Temple and Schur bounds for Fe₃ as a sulfide-bridged linear trimer

Sites 1, 3 are Fe²⁺ (s = 2); site 2 is Fe³⁺ (s = 5/2). H = Σ J Sᵢ·Sⱼ over 3 bonds (model values, cm⁻¹):
J = 180 on 2–3
J = 170 on 1–2
J = 120 on 1–3
Bound E(S), the lowest energy of total spin S, and find the ground state's spin.

Bounds are rounded outwards (lower ones down, upper ones up), and the squared elements w and the terms of Schur's sum are rounded up. Errors and differences come from the printed numbers.

With S(…) summing spins, H is H₀ = 120 S₁·S₃ + 170 S(1,3)·S₂ plus V = 10 S₂·S₃. If S(1,3) has spin a, H₀ has Kambe's levels ε = −25 a(a+1) + 85 S(S+1) − 1463.75. Also 10 S₂·S₃ ≥ −10×2×(5/2 + 1) = −70.

By Weyl, a sector's nth level is at least its nth ε − 70; ρ is this bound for n = 2. Its first Kambe state has ⟨H⟩ = η ≥ E, where each bond of V adds J × projection factors × the dot product of the groups it joins. V's squared elements w to other states follow from 6j symbols, and only nonzero ones are listed. Temple gives E ≥ η − Σw/(ρ − η) if η < ρ. The Schur complement gives E ≥ L if L < ρ and Σ w/(ε − 70 − L) ≤ η − L.

S = 3/2, 4 multiplets: a = 4 at ε = −1645, 3 at −1445, 2 at −1295, 1 at −1195.
  η = −1645 + 10×(1/2)×(−25/2) = −1707.5, and ρ = −1515.
  To a = 3 at −1445: w = 10²×135/112 < 120.6
  Temple: E ≥ −1707.5 − 120.6/192.5 ≥ −1708.127.
  Schur: L = −1708.125 works, as 120.6/193.125 ≤ 0.6245 ≤ 0.625.

S = 1/2, 2 multiplets: a = 3 at ε = −1700, 2 at −1550.
  η = −1700 + 10×(1/2)×(−10) = −1750, and ρ = −1620.
  To a = 2 at −1550: w = 10²×1 = 100
  Temple: E ≥ −1750 − 100/130 ≥ −1750.770.
  Schur: L = −1750.765 works, as 100/130.765 ≤ 0.7648 ≤ 0.765.

Diagonalization certifies −1708.04890 ≤ E(3/2) ≤ −1708.04889. Errors from that upper end, relative to η − E ≈ −1707.5 + 1708.04889 = 0.54889, with Schur and Ritz keeping the lowest Kambe states exactly:
  Weyl: ≥ −1715 (1266%)
  Temple: ≥ −1708.127 (14%)
  1 state: ≥ −1708.125 (14%), ≤ −1707.5 (100%)
  2 states: ≥ −1708.04918 (0.053%), ≤ −1708.0465 (0.44%)
  3 states: ≥ −1708.04890 (<0.01%), ≤ −1708.04888 (<0.01%)
Second-order perturbation theory, −1707.5 − 120.6/200 ≈ −1708.103, is too low by 9.9% of η − E.

For other spins Weyl gives E(5/2) ≥ −1290 from a = 4, E(7/2) ≥ −695 from a = 4, E(9/2) ≥ 70 from a = 4, and no less for the rest. So S = 1/2 is lowest, by between −1708.0489 + 1750 = 41.9511 and −1708.04889 + 1750.765 = 42.71611 cm⁻¹.